Energy bounds for the spin-1 XXZ chain with random bonds

An infinite chain has spins Sₙ of length 1 (ħ = 1). A bond of type A adds SˣₙSˣₙ₊₁ + SʸₙSʸₙ₊₁ + 0.5 SᶻₙSᶻₙ₊₁ to H, and one of type B adds −0.5 (SˣₙSˣₙ₊₁ + SʸₙSʸₙ₊₁) − 0.25 SᶻₙSᶻₙ₊₁. Each bond is independently A with probability 1/2. Bound the ground-state energy per site, e.

Bounds are rounded outwards (lower ones down, upper ones up). Gaps and percentages come from the printed numbers.

Share each term equally among the windows of three spins that hold it. H is the sum of the windows' operators, so e is at least the mean of their lowest levels.

bonds | frequency | operator | lowest level
AA | 1/4 | 0.5 (Sˣ₁Sˣ₂ + Sʸ₁Sʸ₂) + 0.25 Sᶻ₁Sᶻ₂ + 0.5 (Sˣ₂Sˣ₃ + Sʸ₂Sʸ₃) + 0.25 Sᶻ₂Sᶻ₃ | −(1 + √97)/8 ≈ −1.3561
AB | 1/4 | 0.5 (Sˣ₁Sˣ₂ + Sʸ₁Sʸ₂) + 0.25 Sᶻ₁Sᶻ₂ − 0.25 (Sˣ₂Sˣ₃ + Sʸ₂Sʸ₃) − 0.125 Sᶻ₂Sᶻ₃ | −1
BA | 1/4 | −0.25 (Sˣ₁Sˣ₂ + Sʸ₁Sʸ₂) − 0.125 Sᶻ₁Sᶻ₂ + 0.5 (Sˣ₂Sˣ₃ + Sʸ₂Sʸ₃) + 0.25 Sᶻ₂Sᶻ₃ | −1
BB | 1/4 | −0.25 (Sˣ₁Sˣ₂ + Sʸ₁Sʸ₂) − 0.125 Sᶻ₁Sᶻ₂ − 0.25 (Sˣ₂Sˣ₃ + Sʸ₂Sʸ₃) − 0.125 Sᶻ₂Sᶻ₃ | (1 − √97)/16 ≈ −0.5531

So e ≥ −0.9773.

From above, cut the chain into blocks in symmetrized ground states, so that cut bonds average to zero. For example, open blocks have ground energies −1.686 for A, −0.593 for B, −4.011 for AAA, −3.155 for AAB, −3.533 for ABA, −2.530 for ABB, −2.415 for BAB and −1.625 for BBB. Cuts chosen from left to right, each after seeing the bonds of the longest allowed block and the next bond, give e ≤ −0.627 for blocks of up to 2 spins, −0.774 for 4, −0.822 for 6 and −0.842 for 8.

In the optimized lower bounds below, each window may pass to the next any operator on their common spins, which can beat the shares printed above. A gap is the distance to −0.842, as a fraction of |e| ≈ 0.842.

spins | words | equal shares | gap | optimized | gap | time
3 | 4 | −0.9773 | 16% | −0.963 | 14% | 0.2 s
4 | 8 | −0.957 | 14% | −0.933 | 11% | 1 s

Hence −0.933 ≤ e ≤ −0.842. The lower bound comes from the optimized windows of four spins in this table, by a separate certificate that is not printed. As an uncertified estimate, a matrix-product state on a typical sample of 1500 bonds has −0.891 per site, which suggests that roughly 54% of this gap is the upper bound's.